The lowest energy per electron in the attractive Hubbard model on a chain with four-rings, 7-rings and five sites per cell

Spin-½ electrons move on an infinite one-dimensional lattice with sites A, B, C, D and E in each cell. Each cell's bonds, with the far end's cell offset in brackets, are of four types:
  α: A–B, A–E
  β: A–D, D–A(1)
  γ: B–C, C–E
  δ: C–C(1)
Coordination numbers are 4 for A and C, and 2 for B, D and E.

  H = −Σ_bonds t T_ij + Σ_sites U d_i,

with T_ij = Σ_σ (c†_iσ c_jσ + h.c.), n_i = n_i↑ + n_i↓ and d_i = n_i↑ n_i↓. Here t = 1 and U = −6. What is the least x = x_c for which H + xN ≥ 0 at every electron number N? Then −x_c is the infimum of the energy per electron.

Bounds are rounded outwards (lower ones down, upper ones up), and Lanczos's values of Δ up. Percentages come from the printed bounds.

A lower bound on x_c. A pair of energy Δ shows that x_c ≥ −Δ/2. At wave number k the one-electron levels solve ε⁵ + (2 cos k)ε⁴ − (6 + 2 cos k)ε³ − (2 + 8 cos k + 2 cos 2k)ε² + (4 + 4 cos k)ε = 0. Apply c†_A↑ c†_A↓ + c†_B↑ c†_B↓ + 3 c†_C↑ c†_C↓ + c†_E↑ c†_E↓, summed over the cells R with phase exp(ikR) at k = 0, to the empty lattice. Lanczos's recursion from this state has the diagonal elements −6, 0, −30/443, ≈−0.92413, ≈−0.15867 and squared couplings 13, 443/39, ≈8.3136, ≈10.113. Numbers marked ≈ are rounded from exact fractions, which the later steps use. Two vectors give Δ = −3 − √(9 + 13) ≤ −7.6904, and further ones −7.9847, −8.0404 and −8.0552.
A larger basis has every configuration, up to translation, that H reaches in a few steps from a pair within one site. With 159 of them, the lowest Δ is about −8.062 at k = 0, −8.010 at π/6, −7.884 at π/3, −7.756 at π/2, −7.661 at 2π/3, −7.598 at 5π/6 and −7.576 at π. At k = 0 the proved bounds are:
steps | configurations | x_c is at least
1 | 19 | 3.8542
2 | 45 | 3.9983
3 | 83 | 4.0267
4 | 121 | 4.0303
6 | 205 | 4.0312
Going on to 495 configurations adds nothing at this precision.
One electron at k = 0 has energy at most −3.0513, so x_c ≥ 3.0513, which is no better.

An upper bound. Spread the terms of one cell of H + xN over equivalent places in a cluster operator h, or in several (I, II, …). The whole is then a positive sum of symmetric copies of these, so if the empty state is lowest in each, it is an exact ground state. The table has the least x for which this was proved, with each type of term's total shared equally and with the shares optimized. In equal sharing, each of several clusters counts once for every symmetric copy that it has per cell. The equivalent sites are B ~ E. Sites are named by position, so B1 is site B of cell 1.
row | sites | bonds | equal weights | optimized | excess over 4.0312 | seconds
(a) | A0 B0; B0 C0; A0 D0; C0 C1 | 1α; 1γ; 1β; 1δ | 5.773 | 4.826 | 20% | 0.1
(b) | A0 B0 C0; A0 B0 D0; B0 C0 C1 | 1α 1γ; 1α 1β; 1γ 1δ | 5.047 | 4.555 | 13% | 0.2
(c) | A0 B0 C0; A0 D0 A1; B0 C0 C1 | 1α 1γ; 2β; 1γ 1δ | 5.455 | 4.529 | 12% | 0.3
(d) | A0 B0 C0 D0; B0 C0 E0 C1 | 1α 1β 1γ; 2γ 1δ | 6.081 | 4.462 | 11% | 0.2
(e) | A0 B0 C0 D0; A0 B0 C0 C1 | 1α 1β 1γ; 1α 1γ 1δ | 5.167 | 4.479 | 11% | 0.2
(f) | A0 B0 C0 D0 C1 | 1α 1β 1γ 1δ | 4.618 | 4.458 | 11% | 0.1
(g) | A0 B0 C0 D0 E0 C1 | 2α 1β 2γ 1δ | 4.550 | 4.409 | 9.4% | 0.3
(h) | A0 B0 C0 D0 E0 A1 C1 | 2α 2β 2γ 1δ | 4.624 | 4.402 | 9.2% | 0.9
(i) | C0 D0 A1 B1 C1 D1 E1 | 2α 2β 2γ 1δ | 4.546 | 4.405 | 9.3% | 0.8
(j) | C0 D0 A1 B1 C1 D1 E1 C2 | 2α 2β 2γ 2δ | 4.884 | 4.198 | 4.1% | 3

Row (a), with sites numbered from 1 as listed, has bonds α 12 in I, γ 12 in II, β 12 in III and δ 12 in IV. At x = 4.83, take
  h on I = −2 T_12 − 4.328 d_1 − 3.299 d_2 + 3.079 n_1 + 3.49 n_2.
  h on II = −2 T_12 − 8.701 d_1 + 0.438 d_2 + 6.17 n_1 + 0.651 n_2.
  h on III = −2 T_12 − 1.672 d_1 − 6 d_2 + 1.751 n_1 + 4.83 n_2.
  h on IV = −T_12 − 6.438(d_1 + d_2)/2 + 4.179(n_1 + n_2)/2.
With 1, 2, … electrons the lowest levels are all positive: about 1.27, 0.006, 3.91, 5.51 on I; 0.002, 0.006, 3.40, 5.38 on II; 0.77, 0.006, 3.94, 5.49 on III; 1.09, 0.002, 2.05, 1.92 on IV. So x_c ≤ 4.83. The table's 4.826 has a separate certificate, not shown, with less rounded coefficients.

Row (b) has bonds α 12, γ 23 in I, α 12, β 13 in II and γ 12, δ 23 in III. At x = 4.56, take
  h on I = −1.535 T_12 − 1.135 T_23 − 2.633 d_1 − 9.969 d_2 + 0.174 d_3 + 1.808 n_1 + 7.022 n_2 + 0.227 n_3.
  h on II = −0.465 T_12 − 2 T_13 − 3.367 d_1 + 0.529 d_2 − 6 d_3 + 2.752 n_1 + 0.12 n_2 + 4.56 n_3.
  h on III = −0.865 T_12 − T_23 − 2.56 d_1 − 5.624 d_2 − 0.55 d_3 + 1.978 n_1 + 3.544 n_2 + 0.789 n_3.
The levels are all positive: about 0.002, 0.004, 0.31, 0.55, 4.77, 5.69 on I; 0.004, 0.008, 0.29, 0.98, 4.78, 6.03 on II; 0.41, 0.004, 1.09, 1.25, 3.19, 3.89 on III. So x_c ≤ 4.56. The table's 4.555 has a separate certificate.

Row (d) has bonds α 12, β 14, γ 23 in I and γ 12 23, δ 24 in II. At x = 4.47, take
  h on I = −2 T_12 − 2 T_14 − 1.025 T_23 − 6 d_1 − 9.101 d_2 + 0.103 d_3 − 6 d_4 + 4.47 n_1 + 6.688 n_2 + 0.193 n_3 + 4.47 n_4.
  h on II = −0.975(T_12 + T_23)/2 − T_24 − 2.899(d_1 + d_3)/2 − 4.859 d_2 − 1.244 d_4 + 2.252(n_1 + n_3)/2 + 3.139 n_2 + 1.138 n_4.
The levels are all positive: about 0.004, 0.01, 0.31, 0.46, 3.76, 4.43, 9.31, 10.64 on I; 0.56, 0.005, 0.92, 0.79, 1.69, 1.58, 3.55, 4.06 on II. So x_c ≤ 4.47. The table's 4.462 has a separate certificate.

Row (g) has bonds α 12 15, β 14, γ 23 35, δ 36. At x = 4.41, take
  h = −2(T_12 + T_15)/2 − 2 T_14 − 2(T_23 + T_35)/2 − T_36 − 6 d_1 − 12(d_2 + d_5)/2 − 6.128 d_3 + 0.128 d_6 − 6 d_4 + 4.41 n_1 + 8.82(n_2 + n_5)/2 + 3.944 n_3 + 0.466 n_6 + 4.41 n_4.
The levels are all positive: about 0.16, 0.002, 0.54, 0.47, 1.66, 2.51, 4.66, 5.43, 7.84, 8.86, 12.93, 14.10. So x_c ≤ 4.41. The table's 4.409 has a separate certificate.

Row (j) is best, and equal weights reach only 4.546. Result: 4.0312 ≤ x_c ≤ 4.198. So no larger complex can lie more than 0.1668 per electron below the best of the trial states. The upper bound comes from row (j), by a separate certificate that is not shown.